Lehmann's and Ritz's bounds from two functions for a linear rotor in an axial field

(a) A linear rotor has H = L² + V with V = −cos θ − cos³θ, in units of its rotational constant. E₀ < E₁ < … are its levels with L_z = 2. Enclose E₀ and E₁ with 2 × 2 matrices.
(b) As in (a), with V = −cos θ − 2 cos³θ.
(c) As in (a), with V = −cos θ − 4 cos³θ.

Bounds, including those on roots, are rounded outwards (lower ones down, upper ones up). Percentage gaps come from the rounded numbers as printed.

(a) Writing ψ = f(θ) sin²θ e^(2iϕ) turns H into −∇² + V on f, where ∇²f = f″ + 5f′ cot θ, with weight sin⁵θ, and V gains the constant 6. With c = cos θ ∈ [−1, 1] and the constant 6 included, V = −c³ − c + 6.

Without V, level n is n(n + 5). Since
  V − 4 = −c³ − c + 2 = (1 − c)[(c + 1/2)² + 7/4] ≥ 0
min–max gives E₂ ≥ 14 + 4 = 18.

Put K = H − 18, and take χ₁ = 1 and χ₂ = c. Then Kχ₁ = −c³ − c − 12 and Kχ₂ = −c⁴ − c² − 6c. Averaging over the normalized measure, ⟨cⁿ⁺²⟩/⟨cⁿ⟩ = (n + 1)/(n + 7) and odd moments vanish, so ⟨c²⟩ = 1/7, ⟨c⁴⟩ = 1/21, ⟨c⁶⟩ = 5/231 and ⟨c⁸⟩ = 5/429. Then
  A₁₁ = (χ₁, Kχ₁) = ⟨−c³ − c − 12⟩ = −12
  A₁₂ = (χ₁, Kχ₂) = ⟨−c⁴ − c² − 6c⟩ = −1/21 − 1/7 = −4/21
  A₂₂ = (χ₂, Kχ₂) = ⟨−c⁵ − c³ − 6c²⟩ = −6/7
  B₁₁ = (Kχ₁, Kχ₁) = ⟨c⁶ + 2c⁴ + 24c³ + c² + 24c + 144⟩ = 5/231 + 2/21 + 1/7 + 144 = 11108/77
  B₁₂ = (Kχ₁, Kχ₂) = ⟨c⁷ + 2c⁵ + 18c⁴ + c³ + 18c² + 72c⟩ = 6/7 + 18/7 = 24/7
  B₂₂ = (Kχ₂, Kχ₂) = ⟨c⁸ + 2c⁶ + 12c⁵ + c⁴ + 12c³ + 36c²⟩ = 5/429 + 10/231 + 1/21 + 36/7 = 1432/273
and the overlaps are S = [[1, 0], [0, 1/7]]. A is negative definite, with determinant 4520/441.

Write E = 18 − s. Ritz's det(A + sS) = 0 is 63s² − 1134s + 4520 = 0, with roots of at least 12.04203 and 5.95796. Lehmann's det(B + sA) = 0 is 80795s² − 1460619s + 5872332 = 0, with roots of at most 12.04278 and 6.03531. The latter is Ritz's method for 1/K on the vectors Kχ, and gives lower bounds on E₀ and E₁, since K has no third negative level.

So 5.95722 ≤ E₀ ≤ 5.95797 and 11.96469 ≤ E₁ ≤ 12.04204, gaps of 0.012% and 1.3% of the numerical spacing. The uncertified numerical values are 5.957480 and 11.985171.

(b) With c = cos θ ∈ [−1, 1] and the constant 6 included, V = −2c³ − c + 6.

Without V, level n is n(n + 5). Since
  V − 3 = −2c³ − c + 3 = (1 − c)[2(c + 1/2)² + 5/2] ≥ 0
min–max gives E₂ ≥ 14 + 3 = 17.

Put K = H − 17, and take χ₁ = 1 and χ₂ = c. Then Kχ₁ = −2c³ − c − 11 and Kχ₂ = −2c⁴ − c² − 5c. Averaging over the normalized measure, ⟨cⁿ⁺²⟩/⟨cⁿ⟩ = (n + 1)/(n + 7) and odd moments vanish, so ⟨c²⟩ = 1/7, ⟨c⁴⟩ = 1/21, ⟨c⁶⟩ = 5/231 and ⟨c⁸⟩ = 5/429. Then
  A₁₁ = (χ₁, Kχ₁) = ⟨−2c³ − c − 11⟩ = −11
  A₁₂ = (χ₁, Kχ₂) = ⟨−2c⁴ − c² − 5c⟩ = −2/21 − 1/7 = −5/21
  A₂₂ = (χ₂, Kχ₂) = ⟨−2c⁵ − c³ − 5c²⟩ = −5/7
  B₁₁ = (Kχ₁, Kχ₁) = ⟨4c⁶ + 4c⁴ + 44c³ + c² + 22c + 121⟩ = 20/231 + 4/21 + 1/7 + 121 = 28048/231
  B₁₂ = (Kχ₁, Kχ₂) = ⟨4c⁷ + 4c⁵ + 32c⁴ + c³ + 16c² + 55c⟩ = 32/21 + 16/7 = 80/21
  B₂₂ = (Kχ₂, Kχ₂) = ⟨4c⁸ + 4c⁶ + 20c⁵ + c⁴ + 10c³ + 25c²⟩ = 20/429 + 20/231 + 1/21 + 25/7 = 3756/1001
and the overlaps are S = [[1, 0], [0, 1/7]]. A is negative definite, with determinant 3440/441.

Write E = 17 − s. Ritz's det(A + sS) = 0 is 63s² − 1008s + 3440 = 0, with roots of at least 11.06542 and 4.93457. Lehmann's det(B + sA) = 0 is 1352780s² − 21884137s + 76494416 = 0, with roots of at most 11.06835 and 5.10881.

So 5.93165 ≤ E₀ ≤ 5.93458 and 11.89119 ≤ E₁ ≤ 12.06543, gaps of 0.049% and 2.9% of the numerical spacing. The uncertified numerical values are 5.932875 and 11.961092.

(c) With c = cos θ ∈ [−1, 1] and the constant 6 included, V = −4c³ − c + 6.

Without V, level n is n(n + 5). Since
  V − 1 = −4c³ − c + 5 = (1 − c)[4(c + 1/2)² + 4] ≥ 0
min–max gives E₂ ≥ 14 + 1 = 15.

Put K = H − 15, and take χ₁ = 1 and χ₂ = c. Then Kχ₁ = −4c³ − c − 9 and Kχ₂ = −4c⁴ − c² − 3c. Averaging over the normalized measure, ⟨cⁿ⁺²⟩/⟨cⁿ⟩ = (n + 1)/(n + 7) and odd moments vanish, so ⟨c²⟩ = 1/7, ⟨c⁴⟩ = 1/21, ⟨c⁶⟩ = 5/231 and ⟨c⁸⟩ = 5/429. Then
  A₁₁ = (χ₁, Kχ₁) = ⟨−4c³ − c − 9⟩ = −9
  A₁₂ = (χ₁, Kχ₂) = ⟨−4c⁴ − c² − 3c⟩ = −4/21 − 1/7 = −1/3
  A₂₂ = (χ₂, Kχ₂) = ⟨−4c⁵ − c³ − 3c²⟩ = −3/7
  B₁₁ = (Kχ₁, Kχ₁) = ⟨16c⁶ + 8c⁴ + 72c³ + c² + 18c + 81⟩ = 80/231 + 8/21 + 1/7 + 81 = 6304/77
  B₁₂ = (Kχ₁, Kχ₂) = ⟨16c⁷ + 8c⁵ + 48c⁴ + c³ + 12c² + 27c⟩ = 16/7 + 12/7 = 4
  B₂₂ = (Kχ₂, Kχ₂) = ⟨16c⁸ + 8c⁶ + 24c⁵ + c⁴ + 6c³ + 9c²⟩ = 80/429 + 40/231 + 1/21 + 9/7 = 5084/3003
and the overlaps are S = [[1, 0], [0, 1/7]]. A is negative definite, with determinant 236/63.

Write E = 15 − s. Ritz's det(A + sS) = 0 is 9s² − 108s + 236 = 0, with roots of at least 9.1269 and 2.873. Lehmann's det(B + sA) = 0 is 649649s² − 8264883s + 21262380 = 0, with roots of at most 9.1421 and 3.5801.

So 5.8579 ≤ E₀ ≤ 5.8731 and 11.4199 ≤ E₁ ≤ 12.1270, gaps of 0.25% and 12% of the numerical spacing. The uncertified numerical values are 5.86567 and 11.88586.